Seven quantum particles joined as a network of 14 bonds: bounds from springs

Seven distinguishable particles of mass 1, except that number 7 has mass 4, move in the two-dimensional continuum at zero total momentum. They are bonded along 12, 13, 15, 16, 23, 24, 25, 26, 27, 36, 37, 45, 46, 56, and H = Σpᵢ²/2mᵢ + Σ_bonds v(r), with ħ = 1. Bound the ground-state energy E for v = ln r and v = r⁴.

Bounds are rounded outwards (lower ones down, upper ones up), and the constants in their formulas in the safe direction. Percentages come from the printed numbers.

If the kinetic energy is at least Σap², with each p conjugate to its bond, then E is at least the sum of the lowest levels e(a) of ap² + v. The naive split divides each particle's 1/2m equally among its bonds. Any springs kr²/2 on the bonds give a split that wastes nothing: if their ground state has ⟨r²⟩ = D on a bond, then a = kD²/2 and p = Σₗ⟨rₗ·r⟩pₗ/⟨r²⟩ (optimized Hall–Post). In the tables D, a and e are rounded down in turn, and sums count each bond of a row. For k = 1 the normal modes' z = ω² solve 4z⁶ − 106z⁵ + 1118z⁴ − 5922z³ + 16206z² − 20631z + 8230 = 0, and are 0.690, 2.97, 4.33, 5.52, 6.08, 6.91, so Σω = ΣD ≈ 12.08.
bonds | naive a | D | a
12 | 1/8 + 1/12 = 5/24 | 0.83974 | 0.35258
13 | 1/8 + 1/8 = 1/4 | 0.91465 | 0.41829
15 | 1/8 + 1/8 = 1/4 | 0.91414 | 0.41782
16 | 1/8 + 1/10 = 9/40 | 0.86420 | 0.37342
23 | 1/12 + 1/8 = 5/24 | 0.84289 | 0.35523
24 | 1/12 + 1/6 = 1/4 | 0.91140 | 0.41532
25 | 1/12 + 1/8 = 5/24 | 0.84312 | 0.35542
26 | 1/12 + 1/10 = 11/60 | 0.79289 | 0.31433
27 | 1/12 + 1/16 = 7/48 | 0.73611 | 0.27092
36 | 1/8 + 1/10 = 9/40 | 0.88618 | 0.39265
37 | 1/8 + 1/16 = 3/16 | 0.78187 | 0.30566
45 | 1/6 + 1/8 = 7/24 | 0.95782 | 0.45870
46 | 1/6 + 1/10 = 4/15 | 0.93041 | 0.43283
56 | 1/8 + 1/10 = 9/40 | 0.86314 | 0.37250

For v = ln r, scaling gives e(a) ≥ 0.526508 + (ln a)/2. The best springs obey k ∝ 1/D, solved by iteration (0.07 s) and rounded.
bond | naive e | e at k = 1 | tuned k | D | a | e
12 | −0.2578 | 0.0052 | 0.81 | 0.94064 | 0.35834 | 0.0133
13 | −0.1667 | 0.0907 | 0.74 | 1.03699 | 0.39787 | 0.0656
15 | −0.1667 | 0.0901 | 0.73 | 1.05354 | 0.40513 | 0.0747
16 | −0.2194 | 0.0339 | 0.78 | 0.98207 | 0.37613 | 0.0375
23 | −0.2578 | 0.0090 | 0.83 | 0.92522 | 0.35525 | 0.0090
24 | −0.1667 | 0.0871 | 0.72 | 1.06053 | 0.40490 | 0.0744
25 | −0.2578 | 0.0092 | 0.8 | 0.95408 | 0.36410 | 0.0213
26 | −0.3218 | −0.0522 | 0.87 | 0.87989 | 0.33677 | −0.0177
27 | −0.4362 | −0.1265 | 1 | 0.76471 | 0.29239 | −0.0884
36 | −0.2194 | 0.0590 | 0.77 | 0.99553 | 0.38156 | 0.0447
37 | −0.3105 | −0.0662 | 0.93 | 0.82528 | 0.31670 | −0.0484
45 | −0.0896 | 0.1368 | 0.67 | 1.13937 | 0.43488 | 0.1101
46 | −0.1344 | 0.1078 | 0.7 | 1.09396 | 0.41886 | 0.0913
56 | −0.2194 | 0.0327 | 0.77 | 0.98925 | 0.37676 | 0.0384
Summing over bonds gives E ≥ −3.2242 (naive), 0.4166 (k = 1) and 0.4258 (tuned k). Parabolas α + 1.71 kr²/2 that touch v lie above it, so envelope theory gives Σα + Σω ≤ −9.1031 + 10.7144 × √1.71, and E ≤ 4.9078. A Gaussian with variances sD has ⟨H⟩ ≤ 2.6786/s + 7 ln s + 0.59154, so E ≤ 0.8673 at s = 0.383. Write it as exp(−ρ²/4s). Any function of this hyperradius ρ sees at most −0.89287∇² + 14 ln ρ − 16.203 in 12 dimensions, the operator that reproduces those terms, so E ≤ 0.7725.
Thus 0.4258 ≤ E ≤ 0.7725. Relative to ⟨T⟩ = 7, the three splits fall short by 57%, 5.1% and 5.0%, and the envelope misses by 59%. Tuning the springs closes 3% of the gap left at k = 1.

For v = r⁴, scaling gives e(a) ≥ 2.34482 a^(2/3). The best springs obey k ∝ D, solved by iteration (0.07 s) and rounded.
bond | naive e | e at k = 1 | tuned k | D | a | e
12 | 0.824 | 1.17025 | 0.9 | 0.87776 | 0.34670 | 1.15720
13 | 0.930 | 1.31147 | 0.97 | 0.94333 | 0.43158 | 1.33911
15 | 0.930 | 1.31049 | 0.97 | 0.93994 | 0.42849 | 1.33271
16 | 0.867 | 1.21592 | 0.92 | 0.89627 | 0.36951 | 1.20742
23 | 0.824 | 1.17611 | 0.91 | 0.88470 | 0.35612 | 1.17807
24 | 0.930 | 1.30526 | 0.96 | 0.93593 | 0.42046 | 1.31601
25 | 0.824 | 1.17653 | 0.9 | 0.87892 | 0.34762 | 1.15925
26 | 0.756 | 1.08401 | 0.86 | 0.83421 | 0.29923 | 1.04900
27 | 0.649 | 0.98175 | 0.82 | 0.79667 | 0.26022 | 0.95573
36 | 0.867 | 1.25732 | 0.95 | 0.91911 | 0.40126 | 1.27563
37 | 0.768 | 1.06398 | 0.86 | 0.83654 | 0.30091 | 1.05293
45 | 1.031 | 1.39463 | 1 | 0.97147 | 0.47187 | 1.42120
46 | 0.971 | 1.34169 | 0.98 | 0.94925 | 0.44152 | 1.35959
56 | 0.867 | 1.21393 | 0.92 | 0.89340 | 0.36715 | 1.20227
Summing over bonds gives E ≥ 12.038 (naive), 17.00334 (k = 1) and 17.00612 (tuned k). Parabolas α + 2.47 kr²/2 that touch v lie below it, so envelope theory gives Σα + Σω ≥ −4.560 + 11.622 × √2.47, and E ≥ 13.705. A Gaussian with variances sD has ⟨H⟩ ≤ 2.9058/s + 90.373 s², so E ≤ 17.270 at s = 0.252. Functions of its hyperradius see at most −0.96860∇² + 0.53794 ρ⁴ in 12 dimensions, so E ≤ 17.190.
Thus 17.00612 ≤ E ≤ 17.190. Relative to the best upper bound, the three splits fall short by 30%, 1.1% and 1.1%, and the envelope misses by 20%. Tuning the springs closes 1% of the gap left at k = 1.